Barta's bound for the XY model on a 12-site fragment of the honeycomb lattice

For 12 spins 1/2, H = Σ (SᵢˣSⱼˣ + SᵢʸSⱼʸ) over 11 bonds: 1–3, 2–4, 3–4, 4–7, 5–6, 5–8, 6–9, 7–8, 9–10, 9–11, 10–12. Bound the lowest energy E with total Sᶻ = 0, and the step from E to the lowest energy with Sᶻ = 1.

Bounds are rounded outwards (lower ones down, upper ones up) unless marked “about”, and the stars' minima are rounded down. Errors and the step's range come from the printed bounds.

Rotating the sublattice {1,4,6,8,10,11} by π about z (Marshall) makes every exchange element −1/2, so E ≥ min Hψ/ψ for any ψ > 0 on the 924 configurations with 6 spins down. If a counts antiparallel bonds, ψ = 1 has Hψ/ψ = −0.5a. As a is at most 11 and averages 11×2×6×6/(12×11) = 6, −5.5 ≤ E ≤ −3.000.

Take ψ = tᵃ with t = 1.19. Exchanging an antiparallel bond's spins adds −½t^(the change in a) to the diagonal energy. The worst configuration at each a:
a | configurations | down spins of the worst | Hψ/ψ
11 | 2 | {1,4,6,8,10,11} | −½(2t⁻¹ + 5t⁻² + 4t⁻³) ≥ −3.793
10 | 10 | {2,3,5,7,9,10} | −½(t + 1 + 2t⁻¹ + 4t⁻² + 2t⁻³) ≥ −3.942
9 | 38 | {1,2,5,7,9,10} | −½(2t + 2 + 2t⁻¹ + 3t⁻²) ≥ −4.090
8 | 112 | {2,3,5,8,10,11} | −½(2t² + 2 + 4t⁻¹) ≥ −4.097
7 | 196 | {1,2,7,8,9,10} | −½(t² + 4t + 2) ≥ −4.089
6 | 210 | {3,4,6,7,9,10} | −½(4t² + 2t) ≥ −4.023
5 | 196 | {1,7…11} | −½(2t³ + t² + 2t) ≥ −3.584
4 | 108 | {2,4,6,7,9,11} | −½(2t³ + 2t²) ≥ −3.102
3 | 38 | {1…6} | −½(2t³ + t²) ≥ −2.394
2 | 12 | {2,4…8} | −½(2t³) ≥ −1.686
1 | 2 | {1,2,3,4,7,8} | −½(t²) ≥ −0.709
So E ≥ −4.097. Raising t worsens the row a = 8, and lowering it a = 9. Numerically, those values of a hold 27% and 22% of the true state's weight.

For comparison, a star of d bonds with Sᶻ = m has its lowest level at −Δ/4 − ½√((d+1)²/4 + (Δ² − 1)m²) if |m| ≤ (d − 1)/2, where Δ = 0 is the zz coupling. Its polarized states, at Δd/4, lie higher. H is the sum of the stars of 1, 2 and 3 bonds around {1,4,6,8,10,11}, with the minima −2/4, −½√(1.5² − 1×0.5²) and −4/4, so E ≥ −2×0.5 − 3×0.708 − 1 = −4.124.

The eigenvector certifies −3.61104 ≤ E ≤ −3.61103. Barta's and Rayleigh's bounds, each optimized, with parameters counted after symmetry and errors relative to that upper end:
  tᵃ (1 parameter): −4.094 (13%) and −3.401 (5.8%)
  a factor per bond (6 parameters): −3.857 (6.8%) and −3.494 (3.2%)
  + pairs at distance 2 (12 parameters): −3.746 (3.7%) and −3.555 (1.6%)
  + all pairs (30 parameters): −3.645 (0.94%) and −3.61071 (0.0089%)
Rayleigh's best t is about 1.344, and at its unrounded value Barta's bound is about −5.0.

With 5 spins down, such functions give [−3.508, −3.4642]. So by them alone the step lies between −3.508 + 3.61071 = 0.10271 and −3.4642 + 3.645 = 0.1808. That sector's eigenvector certifies [−3.46675, −3.46674], and the two eigenvectors narrow the difference to [0.14428, 0.1443].